Proving the ground-state spin of a six-site cluster with seven bonds as a hopping varies

The six sites have one orbital each, and the seven bonds are 1–2–3–4–5, 2–4, 2–5 and 2–6. The Hamiltonian is H = −t Σ hᵢⱼ + U Σ nᵢ↑nᵢ↓, where hᵢⱼ = Σσ (c†ᵢσ cⱼσ + h.c.) hops along a bond. Here t = 1 and U = 4, so energies are in units of t.

Let H(λ) be this Hamiltonian with the hopping on 3–4 and 4–5 multiplied by λ. E(S) is the finite model's lowest energy with six electrons and total spin S. Which spin is lowest at each point of 0.2 ≤ λ ≤ 0.8?

Lower bounds are rounded down, intervals where the spin is proved are rounded inwards, and those that contain a crossing outwards. Percentages come from the printed intervals.

Values on a grid prove nothing in between, but each E is a minimum of functions linear in λ, and so is concave. It therefore lies above the chord through any two lower bounds, between their points, and below the straight line ⟨H(λ)⟩ of any one trial state, whose slope is that state's hopping energy on the scaled bonds per unit λ. The lower bounds below come from verified Cholesky factorizations (the numbers of multiplets are 189 for S = 1 and 35 for S = 2; 0.1 s in all), and the lines from the lowest state at each point, rounded upwards.

λ | E(1) ≥ | line above E(1) | E(2) ≥ | line above E(2) | other spins ≥
0.2 | −2.1257 | −2.029 − 0.483λ | −2.3585 | −2.3512 − 0.036λ | −1.8372
0.5 | −2.3739 | −1.7969 − 1.1538λ | −2.3777 | −2.331 − 0.0932λ | −2.1650
0.5033 | −2.3777 | −1.7935 − 1.1605λ | −2.3780 | −2.3306 − 0.0939λ | −2.1698
0.8 | −2.8028 | −1.4628 − 1.6748λ | −2.4157 | −2.2844 − 0.1638λ | −2.6727

The lines above E(2) from λ = 0.2 and 0.5 meet at λ ≈ 0.3531, at a height of −2.3639. The nearest rival chord, under E(1), is at −2.2524 there and clears both ends too, so S = 2 on that whole interval. Between λ = 0.2 and 0.5, the chord under E(1) minus the line −2.3512 − 0.036λ above E(2) goes from 0.2327 to −0.0047, which gives S = 2 from 0.2 up to 0.494. The points were chosen one at a time, each near the middle of a long stretch that was still open. Using every interval's chords and the lines from its two ends, they decide this much:

point added | proved | share of the range left open
0.2 and 0.8 | S = 2 on (0.2, 0.412); S = 1 on (0.556, 0.8) | 24%
0.5 | S = 2 on (0.2, 0.5027); S = 1 on (0.5038, 0.8) | 0.18%
0.5033 | S = 2 on (0.2, 0.50341); S = 1 on (0.50371, 0.8) | 0.050%

The quintet and the triplet cross somewhere in 0.50341 ≤ λ ≤ 0.50371. At λ = 0.5033 their lines' slopes are −0.0939 and −1.1605, so raising λ favours the triplet.